Bounds from closed walks for the attractive Hubbard model on the honeycomb lattice at n = 1

Spin-½ electrons move on an infinite two-dimensional lattice with sites A and B in each cell. Each cell's bonds, with the far end's cell offset in brackets, are A–B, B–A(1,0), B–A(0,1). Each site has three bonds.

  H = −Σ_bonds t T_ij + Σ_sites U d_i,

with T_ij = Σ_σ (c†_iσ c_jσ + h.c.), n_i = n_i↑ + n_i↓ and d_i = n_i↑ n_i↓. Here t = 1 and U = −8. There is n = 1 electron per site, and e is the ground-state energy per site. What do closed walks prove about e and ⟨d⟩?

Bounds are rounded outwards (lower ones down, upper ones up). Gaps come from the printed bounds, as does the percentage after “at least”, which is rounded down.

The Langer–Mattis bound. The lattice is bipartite, with A on one side and B on the other, so averaging over particle–hole conjugation makes every ⟨n_iσ⟩ = ½. Then b_iσ = (2n_i,−σ − 1)c_iσ has {b, b†} = 1 and ⟨{c, b†}⟩ = 0, so c and b obey Pauli's principle as two orbitals would. Since d = (c†b + b†c)/4 + n_σ/2, H is quadratic in them apart from U/4 per site, and a level ε of the hopping matrix gives the block [[ε, −1], [−1, 0]] for each spin. Filling the negative levels gives
  e ≥ −2 − avg √(ε² + 4),
where avg is the mean over that matrix's spectrum. The Fermi sea in a staggered potential ±Δ, averaged over its sign, has ⟨d_i⟩ = ¼ + m_i², m_i being its staggered shift of ⟨n_i↑⟩. With |U|m² ≥ 2Δm − Δ²/|U|,
  e ≤ −2 + Δ²/8 − avg √(ε² + Δ²).

At wave vector k the levels solve ε² − 3 − 2 cos k₁ − 2 cos k₂ − 2 cos(k₁ − k₂) = 0. Let w count the walks of j steps to each site. Then Σw², averaged over the start, is M_2j = avg ε^2j.
  From A (and likewise B), by j:
    1: 1 on B(−1,0), B(0,−1), B. Σw² = 3.
    2: 3 on A; 1 on A(−1,0), A(−1,1), A(0,−1), A(0,1), A(1,−1), A(1,0). Σw² = 15.
    3: 5 on B(−1,0), B(0,−1), B; 2 on B(−1,−1), B(−1,1), B(1,−1); 1 on B(−2,0), B(−2,1), B(0,−2), B(0,1), B(1,−2), B(1,0). Σw² = 93.
    4: 15 on A; 8 on A(−1,0), A(−1,1), A(0,−1), A(0,1), A(1,−1), A(1,0); 2 on A(−2,1), A(−1,−1), A(−1,2), A(1,−2), A(1,1), A(2,−1); 1 on A(−2,0), A(−2,2), A(0,−2), A(0,2), A(2,−2), A(2,0). Σw² = 639.
    5: 31 on 3 sites; 18 on 3 sites; 11 on 6 sites; 3 on 6 sites; 2 on 3 sites; 1 on 6 sites. Σw² = 4653.
    6: 93 on A; 60 on 6 sites; 24 on 6 sites; 15 on 6 sites; 3 on 12 sites; 1 on 6 sites. Σw² = 35169.
So M_2 = 3, M_4 = 15, M_6 = 93, M_8 = 639, M_10 = 4653 and M_12 = 35169.

In x = ε², the square root has negative even derivatives and positive odd ones. So Gauss's quadrature overestimates its mean, and Radau's, with an extra node at x = 0, underestimates it.
  One Gauss node, at M_2: e ≥ −2 − √(3 + 4) ≥ −4.6458.
  One Radau node, at M_4/M_2 = 5 with weight M_2²/M_4 = 0.6, and Δ = 3.6: −2 + 1.62 − (0.4) × 3.6 − (0.6)√(5 + 12.96) gives e ≤ −4.3627.
More nodes are zeros of the orthogonal polynomials P_(j+1) = εP_j − a_j P_(j−1), with a_j = 3, 2, 3, 5/3, 44/15, 393/220. Each sum is of weight × square root, and its bound is certified from unrounded values.
  Gauss, to M_6: x² − 8x + 9 = 0 at 1.35425 and 6.64575; 0.68898 × 2.31393 + 0.31102 × 3.26278 ≈ 2.60904, so e ≥ −4.6091.
  Radau, to M_8, Δ = 3.6: 3x² − 29x + 52 = 0 at 2.37818 and 7.28849; 0.19231 × 3.60000 + 0.58792 × 3.91640 + 0.21977 × 4.49983 ≈ 3.98377, so e ≤ −4.3637.
  Gauss, to M_10: 5x³ − 63x² + 204x − 132 = 0 at 0.85976, 3.93308 and 7.80715; 0.49109 × 2.20449 + 0.36018 × 2.81657 + 0.14873 × 3.43615 ≈ 2.60813, so e ≥ −4.6082.
  Radau, to M_12, Δ = 3.6: 44x³ − 633x² + 2555x − 2524 = 0 at 1.46616, 4.84523 and 8.07498; 0.10381 × 3.60000 + 0.50615 × 3.79818 + 0.27609 × 4.21962 + 0.11395 × 4.58639 ≈ 3.98378, so e ≤ −4.3637.
Walks of 16, 24 or 32 steps give −4.6081 ≤ e ≤ −4.3637, in <0.1 s. By Radau's rule the lower formula is at most −4.6080.

Anderson's bound instead spreads one cell of H − μN over equivalent terms of an operator h on the sites A01 B01 A02 B10 A11 B11, numbered from 1, and takes its lowest level over all particle numbers. Sites are named by position, so B10 is site B of cell (1,0). The best weights, at μ = −4.01, round to
  h = −1.94(T_12 + T_23 + T_45 + T_56)/4 − 1.06 T_25 − 1.25(d_1 + d_3 + d_4 + d_6)/4 − 14.75(d_2 + d_5)/2 + 0.64(n_1 + n_3 + n_4 + n_6)/4 + 7.38(n_2 + n_5)/2.
With 0, 1, 2, … electrons the lowest levels are about 0.00, −0.02, −0.87, −0.84, −1.085, −0.99, −1.096, −0.98, −1.070, −0.82, −0.84, 0.01, 0.04. The proved minimum gives e ≥ [−1.0958 − 4.01 × 2]/2 = −4.5579.
Below, U varies, and the best bounds' gap is relative to U/2 minus the upper bound.
U | Langer–Mattis | cluster | upper bound | gap
−2 | −2.1717 | −2.2918 | −2.0727 | 9.2%
−4 | −2.9101 | −2.9617 | −2.6739 | 35%
−8 | −4.6081 | −4.5579 | −4.3637 | 53%
−16 | −8.3503 | −8.2726 | −8.1860 | 47%
−32 | −16.1841 | −16.1315 | −16.0935 | 41%
The cluster is better at U = −8, −16 and −32. At large |U| the two formulas tend to U/2 − 6/|U| and U/2 − 3/|U|.

At U = −8, a matrix-product state of bond dimension 120 on independent strips improves the upper bound to −4.3965, so at least 13% of the gap between the two 32-step bounds lies on the upper side. Thus −4.5579 ≤ e ≤ −4.3965. The lower bound comes from the cluster, as worked above. Since e is concave in U with slope ⟨d⟩, the chord to U = −4 gives ⟨d⟩ ≥ (−2.9101 + 4.3965)/4 ≥ 0.371, and that to U = −16 gives ⟨d⟩ ≤ (−4.3965 + 8.2726)/8 ≤ 0.485. Uncertified, the lower formula's slope is 0.447, and the best trial state has 0.457.